Bose–Hubbard model on the body-centred tetragonal lattice at fixed chemical potential: moment bootstrap

Each site of the infinite body-centred tetragonal lattice (square layers, each site above the centre of a square) holds any number of bosons, n = b†b. A site has 4 in-plane bonds and 8 interlayer bonds.
H = −Σ_in-plane (b_i†b_j + h.c.) − 3 Σ_interlayer (b_i†b_j + h.c.) + 100 Σ n_i(n_i − 1) − 78 Σ n_i.
Bound e, the lowest energy per site over all particle numbers.

Bounds and proved ranges are rounded outwards (lower ends down, upper ends up). Gaps come from the rounded bounds.

For a first lower bound, dropping (b_i − b_j)†(b_i − b_j) ≥ 0 from every bond leaves 100n(n − 1) − 106n on each site. For n = 0, 1, 2, … this convex function starts 0, −106, −12, 282, so e ≥ −106.

Trial states give the upper bounds −78 from mean-field theory, which has n = 1; −78.19 from a product of clusters of 4 sites. A pair gas starts from n = 1 everywhere, with energy −78. Exciting a bond to the normalized first-order correction to its two sites costs Δ = 200, with matrix element τ = 2 and 6 on in-plane and interlayer bonds. Let ψ be the square root of a distribution that excites disjoint bonds with weight y² each, y = 0.0099 and 0.03. As ψ ≥ 0 and no off-diagonal element of H is positive, other hops can be dropped, and a bond that is excited with probability w adds at most w(Δ − 2τ/y). The monomer–dimer recursion gives w ≥ 0.00009655 and 0.0008873. With 2 and 4 bonds per site that adds at most −0.74, so e ≤ −78.74.

The bootstrap works with the moments of a large periodic lattice's ground state, which stays a ground state when averaged over the space group, complex conjugation and the global phase. Let 1 be a neighbour of site 0 across an in-plane bond and 2 be a neighbour across an interlayer bond, and average over the choices. Then
e = −78⟨n⟩ + 100⟨b†²b²⟩ − 4⟨b₀†b₁⟩ − 24⟨b₀†b₂⟩.
Minimizing this under constraints that the ground state obeys gives a lower bound. For any operators O, the matrix ⟨O†O′⟩ is positive (positivity), and ⟨[H, O]⟩ = 0 (stationarity). As no O can lower the energy, the matrix G(O, O′) = ½⟨O†[H, O′] + O′†[H, O]⟩ is positive too (stability). For example,
G(b, b) = 78⟨n⟩ − 200⟨b†²b²⟩ + 4⟨b₀†b₁⟩ + 24⟨b₀†b₂⟩
G(b†, b†) = −78 + 322⟨n⟩ + 200⟨b†²b²⟩ − 4⟨b₀†b₁⟩ − 24⟨b₀†b₂⟩
G(n, n) = 4⟨b₀†b₁⟩ + 24⟨b₀†b₂⟩
G(b², b²) = −44⟨b†²b²⟩ − 400⟨b†³b³⟩ + 8⟨b₀†²b₀b₁⟩ + 48⟨b₀†²b₀b₂⟩
G(b†b², b†b²) = −122⟨b†²b²⟩ − 522⟨b†³b³⟩ − 200⟨b†⁴b⁴⟩ + 8⟨b₀†²b₀b₁⟩ + 48⟨b₀†²b₀b₂⟩ + 4⟨b₀†³b₀²b₁⟩ + 24⟨b₀†³b₀²b₂⟩
G(b†², b†²) = 88 + 2576⟨n⟩ + 2444⟨b†²b²⟩ + 400⟨b†³b³⟩ − 16⟨b₀†b₁⟩ − 96⟨b₀†b₂⟩ − 8⟨b₀†²b₀b₁⟩ − 48⟨b₀†²b₀b₂⟩
G(b, b†b²) = −122⟨b†²b²⟩ − 200⟨b†³b³⟩ + 4⟨b₀†²b₀b₁⟩ + 24⟨b₀†²b₀b₂⟩

The first rung is positivity for the operators 1, b₀², b₀³, and b, b† and n on site 0 and its 12 neighbours. Later rungs add stationarity and stability, which grow with the moments in use, and these groups of operators with their adjoints (not counting any that the first rung has):
hops (24 operators): b_i†b_j, n_j on bonds at site 0
cubics (122 operators): b_i, n_i b_i, n_i b_j, b_i†b_j² on the hops' bonds
pairs (49 operators): b_i², b_i b_j there
quartics (73 operators): b_i†²b_i², b_i†²b_i b_j, n_i n_j there
integers: ⟨O†(n₀ − m)(n₀ − m − 1)O′⟩ is positive, for m = 0…3 and O of degree 2 or less
Each dual certificate is checked in interval arithmetic. Its residual is controlled by a priori bounds ⟨b†ᵏbᵏ⟩ ≤ 1.6, 0.82, 0.20, 0.083, … for k = 1, 2, …, which follow from G(bᵏ, bᵏ) ≥ 0.

Each row keeps the earlier constraints. Where there was a choice, the first column shows the gap that each candidate would leave, and the best was taken. Gaps to −78.74 are relative to the size of the best trial state's retained hopping energy, which is 1.50.
gap if added | added | moments | largest matrix | e ≥ | gap | seconds (other candidates excluded)
– | first rung | 19 | 14 | −106.10 | 1824% | 0.02
– | stationarity and stability | 36 | 14 | −106.10 | 1824% | 0.05
hops 217%, cubics 108%, pairs 1793%, quartics 1069%, integers 1821%* | cubics | 202 | 74 | −80.36 | 108% | 0.4
hops 56%, pairs 103%, quartics 58%, integers 42% | integers | 367 | 74 | −79.37 | 42% | 1
hops 42%*, pairs 42%*, quartics 42% | quartics | 486 | 87 | −79.37 | 42% | 1
hops 37%, pairs 40% | hops | 2486 | 111 | −79.29 | 37% | 73
– | pairs | 2486 | 111 | −79.29 | 37% | 66
The last rung has 110 stationarity equations. Its gap is 164% without stability, 46% without cubics, 42%* without quartics, 40% without hops and still 37% without any one of integers, pairs or stationarity. An asterisk means that the solver stalled short of the optimum, and the entry is the best that was certified with those constraints or some of them.

Some optimal moments of the first and last rungs follow. They are uncertified, and quantities at an optimum use their unrounded values. Extremizing a moment on the last rung, with the energy held below the best trial state's, proves a range for it. A dash marks a first-rung moment that isn't in e, or a range that wasn't calculated.
moment | first rung | last rung | proved range
⟨n⟩ | 1.030 | 0.999 | 0.982 to 1.005
⟨b†²b²⟩ | 0.031 | 0.022 | 0.007 to 0.031
⟨b₀†b₁⟩ | 1.03 | 0.10 | 0.01 to 0.15
⟨b₀†b₂⟩ | 1.030 | 0.134 | –
⟨n₀n₁⟩ | – | 0.996 | –
⟨b†³b³⟩ | – | 0.0001 | –
At the last optimum, G(b, b†b²)² ≤ G(b, b) G(b†b², b†b²) reads 0.826² ≤ 77.1 × 1.07. The bounds leave open whether the density is exactly 1. In all, −79.29 ≤ e ≤ −78.74. Fitted to the last rung's moments, the operator A ≈ b₀ + 12.5n₀b₀ + 0.25 Σ_in-plane b_j − 0.02 Σ_interlayer b_j + 0.11n₀ Σ_in-plane b_j + 0.079n₀ Σ_interlayer b_j − 1.46 Σ_in-plane n_j b_j − 1.96 Σ_interlayer n_j b_j has ⟨A†A⟩ = 0.00066 before rounding, against 1.0 for its first term alone, so its square is a nearly tight constraint.

With stationarity, stability, cubics, integers and quartics added, at other chemical potentials:
coefficient of Σ n | e ≥ | trial state's e | ⟨n⟩
22 | −0.67 | −0.40 | 0.06 to 0.22
−28 | −30.17 | −28.85 | 0.76 to 1.01
−128 | −129.36 | −128.74 | 0.993 to 1.068
−178 | −190.28 | −186.31 | 1.18 to 1.60